14 s and d bosons between the U(5), O(6) and SU(3) limits: the lowest L = 6 level

In the interacting boson model of a nucleus, 14 bosons occupy one s and five d states. With n_d the number of d bosons, d̃_m = (−1)^m d_(−m) and T_k = [d† × d̃] coupled to rank k,
H = 70 n_d − Q·Q, Q = d†s + s†d̃ − 0.2 (√7/2) T₂,
in units of the quadrupole strength. Bound E, the lowest energy with angular momentum L = 6.

After allowing for any numerical error, bounds are rounded outwards (lower ones down, upper ones up), and gaps come from the printed numbers. In the pair matrices, diagonal elements are rounded down, and the others away from zero.

Q = 0.8 Q′ + 0.2 Q″ mixes generators of O(6) and SU(3), so Q·Q = 0.8 Q′·Q′ + 0.2 Q″·Q″ − 0.28 T₂·T₂. In the labels σ of O(6) and τ of O(5), Q′·Q′ = σ(σ + 4) − τ(τ + 3), while Q″·Q″ = C/2 − 3L(L + 1)/8 with the SU(3) Casimir C = λ² + μ² + λμ + 3λ + 3μ, and T₂·T₂ = [4n_d(n_d + 5) − 4τ(τ + 3) + L(L + 1)]/14. So at L = 6, H = f − 0.8 σ(σ + 4) − 0.1 C, with f = 70.4 n_d + 0.08 n_d² + 0.72 τ(τ + 3) + 3.99, and E is at least the sum of the parts' minima. This L allows τ = 3, 4, 5, 6, 7, … with n_d = τ, τ + 2, …, and f is least at n_d = 3, τ = 3. With σ ≤ 14 and C ≤ 28·31 (at λ = 28, μ = 0), E ≥ 228.87 − 201.6 − 86.8 ≥ −59.53. The first two parts both conserve τ, and together are tridiagonal in n_d, since σ(σ + 4) = 14·18 − P†P with P = d̃·d̃ − s². At τ = 3 the diagonal is (115.27, 244.55, 387.27, 543.43, 713.03, 896.07) and the off-diagonal −0.8·(√2420, √3744, √3780, √2720, √1140), with no eigenvalue below 103.56. Next, τ = 4 has none below 166.68, τ = 5 none below 233.33 and τ = 6 none below 303.37, nor do the remaining τ. So E ≥ 103.56 − 86.8 ≥ 16.76.

H is also a sum over 91 pairs, once one-body terms are shared among 13 partners. On the pair states (s², d²) of spin 0, (sd, d²) of spin 2 and d² of spin 4, the pair Hamiltonian, rounded so that its lowest eigenvalues can only fall, is [−0.7693, −4.4722; −4.4722, 10.4646], [2.9176, 0.7484; 0.7484, 10.6346] and 10.5646, with lowest eigenvalues ≥ −2.3323, 2.8456 and 10.5646. So E ≥ 91·(−2.3323) ≥ −212.24. Fixing ⟨L·L⟩ = 42 gives −80.66. That optimum is no state, since its unrounded moments give ⟨|d†s − s†d̃|²⟩ ≈ −57 and ⟨T₃·T₃⟩ ≈ −2.7.

Squares of one-body operators can't be negative, so they can be subtracted from H first, as can any multiple of L·L − 42, which vanishes in this sector. The best choice, rounded, is O₁†·O₁ + 1.24 (L·L − 42), with O₁ = −0.4 d†s + 1.7 s†d̃. The pair matrices become [−0.32, −1.4311; −1.4311, 24.3276], [−0.4162, 0.7484; 0.7484, 17.0576] and −0.3724, with lowest eigenvalues ≥ −0.4029, −0.4482 and −0.3724. So E ≥ 91·(−0.4482) ≥ −40.79. Unrounded, the bound is −36.35. Reoptimized, it falls to −72.52 without the squares of rank 2, while any other one kind can be left out to these digits.

The lowest L = 6 states of the three symmetry limits, and diagonalization (433 states), give upper bounds. The relaxations' moments are uncertified.
source | bound on E | ⟨n_d⟩ | ⟨n_d²⟩ | ⟨Q·Q⟩
U(5) vibrator | ≤ 85.68 | 3.00 | 9.00 | 124.33
O(6) γ-soft rotor | ≤ 231.20 | 6.67 | 47.76 | 235.47
SU(3) rotor | ≤ 413.92 | 9.25 | 88.58 | 233.37
diagonalization | ≤ 65.64 | 3.31 | 11.53 | 166.06
with squares (40 ms) | ≥ −36.35 | 1.04 | 10.96 | 109.17
pairs and L·L (20 ms) | ≥ −80.66 | 1.50 | 20.93 | 185.31
So 16.76 ≤ E ≤ 65.64, with the lower bound from the tridiagonal matrices. Relative to the quadrupole energy 166.06, the gaps are 75% for the separate Casimirs, 29% for the tridiagonal bound, 88% for pairs with ⟨L·L⟩ fixed and 61% with squares. Those last two fix only the mean of L·L, and mixing 3/58 of the true L = 28 level into the L = 0 one meets that at the energy (3/58)·961.38 + (55/58)·(−88.10) ≈ −33.82, which no positivity condition could exclude.

Two lower bounds and the upper bound, for even L up to 8:
L | tridiagonal | with squares | E ≤
0 | −153.43 | −88.38 | −88.10
2 | −101.56 | −81.13 | −42.18
4 | −44.74 | −63.72 | 9.19
6 | 16.76 | −36.35 | 65.64
8 | 82.73 | 0.98 | 126.83
E(2) − E(0) lies between 6.97 and 46.20, and the ratio [E(4) − E(0)]/[E(2) − E(0)] between 0.94 and 13.96.